Sum-rule bounds on the polarizability of NSe⁺

NSe⁺ has a bond of 1.58 Å, with z pointing from N to Se. Ĥ is the Coulomb Hamiltonian of 8 electrons (32 more are frozen) in 8 orbitals: 9σ² 10σ² 4π⁴ of Hartree–Fock (RHF) in aug-cc-pVDZ, and the 4 virtual combinations spanning their coupled response to an electric field along x. Its rounded integrals define a finite-basis problem, not the continuum one. Energies are in Eh, with totals counted from E(RHF) = −2453.854 Eh. The Fock levels are 9σ −1.082 (63% on Se), 10σ −0.837 (64% on N), 4π −0.777 (55% on Se), v₁ −0.261 (52% on N), v₂ −0.015, v₃ 0.069 and v₄ 0.200. Percentages are uncertified weights of orbitals on atoms and, below, of vectors in excitations i → a of the RHF determinant (only the largest are listed).

ψ is the lowest of 480 ¹A₁ states (in C₂v). An excited state n, at ω above it, has strength s = |⟨n|X|ψ⟩|², where X sums the electrons' coordinates. Bound α_xx = 2Σs/ω in atomic units, from the sums m_k = Σsωᵏ, which are expectation values in ψ, and a sharp floor under ω. Bounds are rounded outwards. Widths are taken from the printed bounds; other table entries, intermediate steps and diagnostics use unrounded values.

X takes ψ into 444 excited ¹B₁ states, as 40% 4π → v₂, 22% 9σ → v₁ and 20% 4π → v₃. The lowest (89% 10σ → v₁) has ω ≥ Δ = 0.249. Both ψ and Δ come from an untimed diagonalization, and are then verified. The sums are m₀ = 5.48906, m₁ = 3.64749, m₂ = 2.48826 and m₃ = 1.75200. Putting every ω at Δ gives Unsöld's α_xx ≤ 2m₀/Δ = 10.978/0.249 ≈ 44.1. The mean is a₁ = m₁/m₀ = 0.66450, so by convexity α_xx ≥ 10.978/0.66450 ≈ 16.5. With the variance b₁² = m₂/m₀ − a₁² ≈ 0.01175, the worst case is a 2×2 matrix with elements a₁, b₁ and a* that has one level at Δ. That needs a* = 0.249 + 0.01175/(0.66450 − 0.249) ≈ 0.2773, so α_xx ≤ 10.978/(0.66450 − 0.01175/0.2773) ≈ 17.7. From m₃ the true element is a₂ ≈ 0.8633, and 10.978/(0.66450 − 0.01175/0.8633) ≈ 16.86 is a lower bound again. In general the sums through m_2k fix k Lanczos steps, and α_xx = 2m₀/(a₁ − b₁²/(a₂ − b₂²/…)). As the derivatives of 1/ω alternate in sign, this is too low when cut off after a_k (Gauss), and too high when closed by the a* that puts a pole at Δ (Radau):
k | a_k | b_k | a* | α_xx ≥ | ≤ | width/middle
1 | 0.6645 | 0.1084 | 0.2773 | 16.5 | 17.7 | 7.0%
2 | 0.8633 | 0.3640 | 0.4751 | 16.86 | 17.04 | 1.1%
3 | 1.413 | 0.6056 | 0.6399 | 16.909 | 16.946 | 0.22%
4 | 1.928 | 0.7036 | 0.6335 | 16.9170 | 16.9242 | 0.043%
5 | 2.124 | 0.9733 | 0.8846 | 16.9183 | 16.9202 | 0.011%

The 5 steps take 1 ms. At k = 2, Gauss puts the rounded strengths 4.600 at 0.617 and 0.889 at 0.911, and Radau 0.102 at 0.249, 5.146 at 0.652 and 0.241 at 1.102. The uncertified spectrum's main lines are 0.979 at 0.524 (72% 4π → v₂), 2.16 at 0.683 (52% 9σ → v₁) and 1.25 at 0.759 (84% 10σ → v₄). Radau's pole at Δ gives 4.8% of its bound, but the real level only 0.052% of α_xx. The upper side has 69% of the unrounded slack. The oscillator strengths sum to 2m₁ = 7.29, against 8 active electrons.

For comparison, coupled Hartree–Fock with all electrons and all of aug-cc-pVDZ gives α_xx = 17.3 (uncertified). At a frequency ν < 0.249, 2/ω becomes 1/(ω − ν) + 1/(ω + ν). At k = 5, the ν² coefficient of α_xx lies in [42.98, 43.19], and α_xx(ν) in:
ν | k = 1 | k = 2 | k = 5
0.075 | [16.7, 18.2] | [17.10, 17.34] | [17.1639, 17.1672]
0.15 | [17.4, 20.0] | [17.85, 18.40] | [17.950, 17.963]
0.22 | [18.5, 29.4] | [19.1, 22.0] | [19.32, 19.44]